Covering a molecule with small reduced density matrices: 6 electrons in 6 orbitals of Cu(NH₃)₂⁺

Cu(NH₃)₂⁺, linear at the metal. Bond lengths in Å: N2–H4, N2–H5 1.02. We keep 6 electrons in 6 localized RHF/def2-SVP orbitals, and freeze the other 42. Filled in the mean field: 1 = σ(N2–H4), 2 = σ(N2–H5), 3 = sp(N2). Empty: 4 = s(Cu), 5 = σ*(N2–H4), 6 = σ*(N2–H5).

H = Σ h_pq E_pq + ½ Σ (pq|rs)(E_pq E_rs − δ_qr E_ps), where E_pq = a_p†a_q + b_p†b_q, and a and b annihilate up and down electrons. Our bounds are for this finite model, defined by these rounded integrals, with h_pq = h_qp, (pq|rs) = (qp|rs) = (rs|pq) and all others zero. Repulsion integrals under 12 were replaced by their mean field. All energies are in millihartree.
h11 = −3717, h22 = −3717, h33 = −3422, h44 = −1514, h55 = −2610, h66 = −2610, h12 = −208, h13 = −118, h15 = −501, h16 = −30, h23 = −118, h25 = −30, h26 = −501, h34 = 463, h35 = 21, h36 = 21, h45 = 19, h46 = 19, h56 = 25
(11|11) = 770, (11|22) = 489, (11|33) = 514, (11|44) = 247, (11|55) = 676, (11|66) = 456, (22|22) = 770, (22|33) = 514, (22|44) = 247, (22|55) = 456, (22|66) = 676, (33|33) = 676, (33|44) = 313, (33|55) = 477, (33|66) = 477, (44|44) = 306, (44|55) = 235, (44|66) = 235, (55|55) = 664, (55|66) = 427, (66|66) = 664
(12|12) = 25, (13|13) = 35, (15|15) = 165, (16|16) = 20, (23|23) = 35, (25|25) = 20, (26|26) = 165, (34|34) = 46, (35|35) = 26, (36|36) = 26, (56|56) = 17
(11|12) = 27, (11|13) = 13, (11|15) = 51, (11|23) = −14, (11|25) = 27, (11|26) = 119, (11|34) = −89, (11|35) = 24, (11|36) = −28, (11|46) = 12, (22|12) = 27, (22|13) = −14, (22|15) = 119, (22|16) = 27, (22|23) = 13, (22|26) = 51, (22|34) = −89, (22|35) = −28, (22|36) = 24, (22|45) = 12, (33|13) = 35, (33|15) = 127, (33|16) = −12, (33|23) = 35, (33|25) = −12, (33|26) = 127, (33|34) = −107, (33|56) = −24, (44|13) = 13, (44|15) = 36, (44|23) = 13, (44|26) = 36, (55|12) = 16, (55|25) = 20, (55|26) = 111, (55|34) = −82, (55|35) = 18, (55|36) = −19, (66|12) = 16, (66|15) = 111, (66|16) = 20, (66|34) = −82, (66|35) = −19, (66|36) = 18
(12|16) = 19, (12|25) = 19, (12|56) = 16, (13|15) = 13, (13|35) = 22, (15|26) = 56, (15|34) = −40, (15|35) = −13, (16|25) = 15, (16|56) = 17, (23|26) = 13, (23|36) = 22, (25|56) = 17, (26|34) = −40, (26|36) = −13

We want to raise a lower bound on the energy E of the lowest singlet by treating small clusters of orbitals exactly. Which clusters should they be, and how much does it matter that they agree where they overlap? The variational 2-RDM (two-electron reduced density matrix) lower bound, or bootstrap, is a semidefinite program. Its unknowns are the one- and two-body moments (expectation values), and it minimizes ⟨H⟩ under conditions that the true state meets. The moments that it finds, the minimizer, need not be those of any state. They can be taken real, and averaged over spin rotations. We start with the sum rules ⟨N⟩ = 6, ⟨E_pq N⟩ = 6⟨E_pq⟩ and ⟨S²⟩ = 0, and with ⟨O†O⟩ ≥ 0 for every O that removes two electrons (the P condition), adds two (Q) or moves one (G). At each step we try several further conditions, and keep the cheapest that gains at least half as much as the best.

For orbital 1, say, α1 = a1†a1, β1 = b1†b1, α1′ = 1 − α1, n1 = E11, m1 = 2 − n1, S1 is its spin, and s1 and d1 project on single and double occupation. A configuration lists the number of electrons in each orbital. The upper bound comes from a trial state, here the lowest singlet eigenvector, at −13660.256. Its main configurations, with their weights rounded down, are 222000 97.7%, 022020 0.73%, 202002 0.73%, 112011 0.16%, 121110 0.15%, 211101 0.15%. Numbers are computed in floating point unless they are called proved. Proved bounds are rounded outwards. Unproved energies and gains can be off by 1 in their last digit, as we round them so that they add up. Working uses the printed numbers, an expectation value given without working uses the unrounded moments, and a 0 may be a small number rounded.

Step 1. P, Q and G give −13662.378, which leaves a gap of 2.122. We show a few of the moments, rounded, in units of 10⁻⁴. We mostly pick ones that differ a lot from the trial state's, or that a test below depends on.
moment | meaning | trial state | minimizer
d5 | σ*(N2–H4) doubly occupied | 82 | 92
m1n6 | holes in σ(N2–H4) times electrons in σ*(N2–H5) | 25 | 102
m2n5 | holes in σ(N2–H5) times electrons in σ*(N2–H4) | 25 | 102
n5n6 | electrons in σ*(N2–H4) times electrons in σ*(N2–H5) | 21 | 111
S2·S5 | spin correlation of σ(N2–H5) and σ*(N2–H4) | 4 | 12
E51² | a pair from σ(N2–H4) to σ*(N2–H4) | −1720 | −1797
E62² | a pair from σ(N2–H5) to σ*(N2–H5) | −1720 | −1797
Against the trial state, the minimizer changes the terms of H that move no electrons by +2.85. Among the others, it saves most on moving a pair from σ(N2–H4) to σ*(N2–H4) (−1.27), then a pair from σ(N2–H5) to σ*(N2–H5) (−1.27), then a pair from sp(N2) to σ*(N2–H4) (−0.50).
With K = n4 + n5 + n6 electrons excited, ⟨K(K − 1)⟩/⟨K⟩ would be 1 for double excitations alone. It is 1.02 in the trial state and 1.54 in the minimizer, whose excitations come in larger bunches.

Erdahl's T1 condition is ⟨O†O + OO†⟩ ≥ 0 for any sum O of products of three annihilators. The three-body terms cancel. T2 is like T1, but for products of a creator followed by two annihilators. The negative eigenvalues of the whole T1 matrix, over spin orbitals, add up to −479 in those units, with most weight on products of the orbitals 125 (10%), 126 (10%), 345 (6%) and 346 (6%). Those of T2 add up to −2159, led by 5†26 (3%), 6†15 (3%), 5†15 (3%) and 6†26 (3%).

To find the numbered tests, we scan thousands of simple inequalities at the minimizer, and pick a few that it breaks, favouring short ones with a large estimated gain.

(1) This tests the amplitude for moving two electrons from σ(N2–H5) and σ*(N2–H4) to σ(N2–H4) and σ*(N2–H5) with the T2 operators u = b5†a1a5, v = b5†a2a6 and w = b6†a2a5, writing (u,v) for ⟨u†v + vu†⟩.
(u,u) = ⟨α1α5β5′ + α1′α5′β5⟩ = ⟨α5 − α1′α5 + α1′β5 − α5β5⟩ = 104 − 100 + 87 − 92 = −1, which is already impossible
(v,v) = ⟨α2β5′α6 + α2′β5α6′⟩ = ⟨α6 + α2′β5 − α2′α6 − β5α6⟩ = 104 + 30 − 100 − 31 = 3
(w,w) = ⟨α2α5β6′ + α2′α5′β6⟩ = ⟨α5 − α2′α5 + α2′β6 − α5β6⟩ = 104 − 22 + 87 − 31 = 138
(u,v) = ⟨a2†a6†a5a1⟩ = −1
(u,w) = ⟨−a1†b6†b5a2⟩ = 29
(v,w) = ⟨−a6†b6†b5a5⟩ = −19
For O = 5u − 2v − w, (O,O) = 25(−1) + 4(3) + 138 − 20(−1) − 10(29) + 4(−19) = −221, which is impossible. The trial state gives 32.

(2) W = S1·S5 − S2·S5 vanishes unless σ*(N2–H4) has an unpaired electron. If only orbital 1 has one too, W ≥ −¾, and if only 2 has, W ≥ −¼. If both have, W is 0 in the quartet and ±½√3 in the doublets. So, rounding down, W ≥ −⅞ s5.
⟨⅞ s5 + S1·S5 − S2·S5⟩ = ⅞(24) + (−19) − 12 = −10, which is impossible. The trial state gives 4.4.

We can ask that a few orbitals have a positive reduced density matrix, with only the electron numbers and spins that the other orbitals can complete. Its higher moments are new unknowns, shared with any other condition on those orbitals.
A condition's cost is its number of Lagrange multipliers: one for an equation or inequality, and r(r + 1)/2 for each spin block with r rows, which makes 2034 for P, Q and G. Its least eigenvalue is that of its matrix at the current minimizer, in the moments' units, with a row for each distinct product of operators. Its gain is the rise in the bound when we add it and solve again. A density matrix has a row for each allowed state. Higher moments are chosen to make the least eigenvalue as large as possible, even where kept conditions share them.
We rank the small sets of orbitals by an estimate of their gain, and try the leading ones and a few others. Once we have kept two sets of four orbitals, we rank only sets of three, and try a set of four only if a test points to it or it was a runner-up in the last step.
condition | cost | least eigenvalue | gain
density matrix of {1,2,5} | 105 | −0.83 | 0.106
density matrix of {1,3,4} | 105 | −0.53 | 0.130
density matrix of {1,3,5} | 105 | −0.39 | 0.189
density matrix of {2,3,6} | 105 | −0.39 | 0.189
density matrix of {2,4,5} | 105 | −0.79 | 0.017
density matrix of {1,2,3,4} | 860 | −0.42 | 0.497
density matrix of {1,2,5,6} | 860 | −0.90 | 1.310
We keep the density matrix of {1,2,5,6}, and the gap falls to 0.812.

T2′ extends T2 by letting each of its two squares add its own single annihilators, on any of the same orbitals, to O. Braces limit O to some orbitals. Doublet or quartet limits O to that spin. An independent density matrix keeps its higher moments to itself, which matters only if it has two or more orbitals in common with another. Three-positivity is ⟨O†O⟩ ≥ 0 for every O with terms of degree one and three, with the three-body moments as new unknowns.
How much of that density matrix was needed? Each of these follows from it, and is tried in its place.
condition | cost | least eigenvalue | gain | part of its gain
T1 on {1,2,5,6} | 220 | −13 | 0.737 | 56%
quartet T2 on {1,2,5,6} | 300 | −13 | 0.987 | 75%
density matrices of {1,2,5}, {1,2,6}, {1,5,6} and {2,5,6} | 420 | −1.1 | 0.310 | 24%
independent density matrices of {1,2,5}, {1,2,6}, {1,5,6} and {2,5,6} | 420 | – | 0.275 | 21%
T2′ on {1,2,5,6} | 2928 | −26 | 1.066 | 81%
T1 on {1,2,5,6} plus T2′ on {1,2,5,6} | 3148 | – | 1.066 | 81%
three-positivity on {1,2,5,6} | 5732 | −27 | 1.229 | 94%

Step 2.
moment | meaning | trial state | minimizer
m1m3 | holes in σ(N2–H4) times holes in sp(N2) | 21 | 41
m2m3 | holes in σ(N2–H5) times holes in sp(N2) | 21 | 41
m3n4 | holes in sp(N2) times electrons in s(Cu) | 76 | 95
E51² | a pair from σ(N2–H4) to σ*(N2–H4) | −1720 | −1742
E62² | a pair from σ(N2–H5) to σ*(N2–H5) | −1720 | −1742
⟨K(K − 1)⟩/⟨K⟩ is 1.20, against 1.02 in the trial state.

(3) This tests the amplitude for moving an electron from σ(N2–H5) to sp(N2) with the T2 operators u = b1†a3a4, v = b1†a2a4 and w = b3†a1a4.
(u,u) = ⟨β1′α3α4 + β1α3′α4′⟩ = ⟨α3′ − β1′α3′ + β1′α4 − α3′α4⟩ = 39 − 10 + 7 − 32 = 4
(v,v) = ⟨β1′α2α4 + β1α2′α4′⟩ = ⟨α2′ − β1′α2′ + β1′α4 − α2′α4⟩ = 98 − 10 + 7 − 10 = 85
(w,w) = ⟨α1β3′α4 + α1′β3α4′⟩ = ⟨α1′ − α1′β3′ − α1′α4 + β3′α4⟩ = 98 − 10 − 10 + 15 = 93
(u,v) = ⟨−a3†a2 + a3†a2β1′ + a3†a2α4⟩ = −14 + (−2) + 0 = −16
(u,w) = ⟨−a3†b3†b1a1⟩ = −16
(v,w) = ⟨−a2†b3†b1a1⟩ = 0
For O = 6u + v + w, (O,O) = 36(4) + 85 + 93 + 12(−16) + 12(−16) + 2(0) = −62, which is impossible. The trial state gives 77.

condition | cost | least eigenvalue | gain if independent | gain
density matrix of {1,3,5} | 105 | −0.20 | 0.030 | 0.051
density matrix of {2,3,4} | 105 | −0.15 | – | 0.021
density matrix of {2,3,6} | 105 | −0.20 | 0.030 | 0.051
density matrix of {3,4,5} | 105 | −0.10 | – | 0.011
density matrix of {1,2,3,4} | 860 | −0.23 | 0.278 | 0.282
density matrix of {2,3,4,6} | 860 | −0.24 | 0.205 | 0.212
We keep the density matrix of {1,2,3,4}, and the gap falls to 0.530.

Step 3.
moment | meaning | trial state | minimizer
m1n4 | holes in σ(N2–H4) times electrons in s(Cu) | 18 | 31
n4n5 | electrons in s(Cu) times electrons in σ*(N2–H4) | 18 | 31
n4n6 | electrons in s(Cu) times electrons in σ*(N2–H5) | 18 | 31
E51² | a pair from σ(N2–H4) to σ*(N2–H4) | −1720 | −1737
E51E62 | electrons from σ(N2–H4) to σ*(N2–H4) and from σ(N2–H5) to σ*(N2–H5) | −710 | −735

The negative eigenvalues of T1 add up to −121, led by 356 (10%), 124 (9%), 135 (7%) and 236 (7%). Those of T2 add up to −473, led by 5†14 (4%), 6†24 (4%), 5†24 (3%) and 6†14 (3%).

condition | cost | least eigenvalue | gain if independent | gain
density matrix of {1,3,5} | 105 | −0.08 | 0.004 | 0.013
density matrix of {1,3,6} | 105 | 0.08 | 0.000 | 0.000
density matrix of {1,4,5} | 105 | 0.07 | 0.000 | 0.000
density matrix of {2,3,4,6} | 860 | −0.17 | 0.085 | 0.109
We keep the density matrix of {2,3,4,6}, and the gap falls to 0.421.

In one more step we solve with 4 conditions, but the one that we would keep narrows the gap by only 3%. We stop without it.

These three additions cost 2580. Leaving out each addition in turn would lose 1.072, 0.179 and 0.109. For comparison, P, Q and G would leave 1.425 with the density matrices of all triples at a cost of 2100, or 0.387 with all of T1 at a cost of 2695, or 0.042 with all of T2′ at a cost of 30201.

For the conditions that we kept, the Lagrange multipliers write H as a constant plus terms with nonnegative expectation values (a sum-of-squares certificate, too long to print). Rounding them and the trial state, checking in exact arithmetic and rounding the result outwards proves −13660.679 ≤ E ≤ −13660.256.
Evaluating the certificate in the trial state shows where the remaining gap is, rounded so as to add up: 0.034 in P, 0.025 in Q, 0.290 in G, 0.021 in the density matrix of {1,2,5,6}, 0.033 in the density matrix of {1,2,3,4} and 0.018 in the density matrix of {2,3,4,6}.